The best shape of cluster for the t–J–V model on the simple cubic lattice at n = 4/5

Spin-½ electrons move on an infinite three-dimensional lattice, and the operators c are projected so that no site is doubly occupied. The bond vectors, in the lattice basis, are (1,0,0), (0,1,0), (0,0,1). Each site has six bonds.

  H = Σ_bonds [−t T_ij + V n_i n_j + J(S_i·S_j − (1/4) n_i n_j)],

with T_ij = Σ_σ (c†_iσ c_jσ + h.c.), n_i = n_i↑ + n_i↓ and S_i the spin at i. Here t = 1, V = 0.5 and J = 2. There are n = 4/5 electrons per site, and e is the ground-state energy per site.

Which of these clusters of five sites gives the highest lower bound on e? Sites are named by position, so 100 is the site at (1,0,0).
  (a) 000 001 002 011 111
  (b) 000 001 010 101 110
  (c) 001 010 011 012 021
  (d) 000 001 010 011 100

Bounds are rounded outwards (lower ones down, upper ones up), and a tiny safety margin can shift even round values. Gaps come from the printed numbers.

Averaging a ground state over the lattice's symmetries keeps its energy and gives equivalent terms equal means. So if a cluster operator h has the same total coefficient, for each type of term, as one cell of H − μ Σ n_i, then e − 0.8μ = ⟨h⟩, which is at least the lowest level λ of h over all sectors of particle number and Sᶻ. Each bound has its own best μ, and a cluster's means refer to a mixture of the lowest states of h with the right density. A cell has three bonds, so with the sites numbered as listed, equal weights are:
cluster | bonds | shape | weight of a bond | of a site
(a) | 12 23 24 45 | tree | 3/4 | 1/5
(b) | 12 13 24 35 | path | 3/4 | 1/5
(c) | 13 23 34 35 | star | 3/4 | 1/5
(d) | 12 13 15 24 34 | 4-ring, one dangling site | 3/5 | 1/5

Upper bounds come from trial states. Uncorrelated sites, filled at random, have energy 0. A Fermi sea with one fixed spin direction on each site (a net spin of 0.07 per site) gives e ≤ −1.0030. Separate rods holding 2/3 of the bonds, in matrix-product states of bond dimension 120, give e ≤ −1.2810. A gap is the distance from a lower bound to −1.2810, relative to the energy 1.2810 gained over the uncorrelated sites.

Each bound is at its best μ. N lists the particle numbers in one optimal mixture, with uncertified probabilities.
cluster | equal weights | optimized weights | gap | N | seconds
(a) | −3.0446 | −2.6587 | 108% | 3 (0.01), 4 (0.98), 5 (0.01) | <0.1
(b) | −3.2189 | −3.0634 | 139% | 4 | 0.1
(c) | −2.3280 | −2.3072 | 80% | 2 (0.10), 4 (0.71), 5 (0.19) | <0.1
(d) | −2.7607 | −2.5178 | 97% | 3 (0.374), 4 (0.244), 5 (0.379), others (0.003) | 0.1

Cluster (c) is best either way. More bonds do not settle it: (d) has 5, against 4 in (c). Reweighting helps (a) most, by 0.3859.

The weights of (b), at μ = 0.26, round to
  h = −2.57(T_12 + T_13)/2 − 0.43(T_24 + T_35)/2 + 4.29(S_1·S_2 + S_1·S_3)/2 + 1.71(S_2·S_4 + S_3·S_5)/2 − 0.51 n_1 − 0.11(n_2 + n_3)/2 + 0.36(n_4 + n_5)/2.
With 0, 1, 2, … electrons the lowest levels are about 0.00, −2.12, −3.271, −3.22, −3.271, −3.07. The proved minimum gives e ≥ −3.2714 + 0.26 × 0.8 = −3.0634.

The weights of (d), at μ = 0, round to
  h = −1.41(T_12 + T_13)/2 − 0.34 T_15 − 1.25(T_24 + T_34)/2 + 3.56(S_1·S_2 + S_1·S_3)/2 + 1.73 S_1·S_5 + 0.71(S_2·S_4 + S_3·S_4)/2 + 0.81 n_1 − 0.6(n_2 + n_3)/2 − 0.44 n_4 + 0.23 n_5.
The levels are about 0.00, −1.49, −2.517, −2.516, −2.522, −2.518. The proved minimum gives e ≥ −2.5216. A separate certificate, not shown, has less rounded coefficients, and its own minimum over all particle numbers gives −2.5178.

For (c), at μ = 0.29, h is the sum over rows of the coefficient times the average of the operators.
operators | equal share | mean at equal shares (uncertified) | optimized coefficient, rounded
n_i, total −0.29:
  n_1, n_2, n_4, n_5 | 4/5 | 0.78 | −0.45
  n_3 | 1/5 | 0.88 | 0.16
The terms that leave no choice add −3(T_13 + T_23 + T_34 + T_35)/4 + 6(S_1·S_3 + S_2·S_3 + S_3·S_4 + S_3·S_5)/4.
The levels are about 0.00, −1.48, −2.537, −2.534, −2.539, −2.540. The proved minimum gives e ≥ −2.5401 + 0.29 × 0.8 = −2.3081. A separate certificate with less rounded coefficients gives −2.3072. Equal weights let ⟨n_3⟩ exceed ⟨n_1⟩ by 0.10, and the optimum brings both to about 0.80.

The gap 1.0262 of (c) splits among the terms of H by the difference of their uncertified means:
term | coefficient per site | mean in the bound | in the best trial state | part of the gap
T_ij | −3 | 0.28421 | 0.13373 | 0.451
S_i·S_j | 6 | −0.24242 | −0.14664 | 0.575

Two shapes can share H, each adding its own λ. Pairing (c) with (a), (b) or (d) gains nothing at this precision.

Result: −2.3072 ≤ e ≤ −1.2810, a gap of 80%. The lower bound comes from the separate certificate for cluster (c). The best mean-field energy found, −1.0030, is too high by 0.2780 to 1.3042.

With J and V tripled, the optimized bounds become (a) −6.1245, (b) −6.9214, (c) −5.5501 and (d) −6.0813, so the lead is unchanged.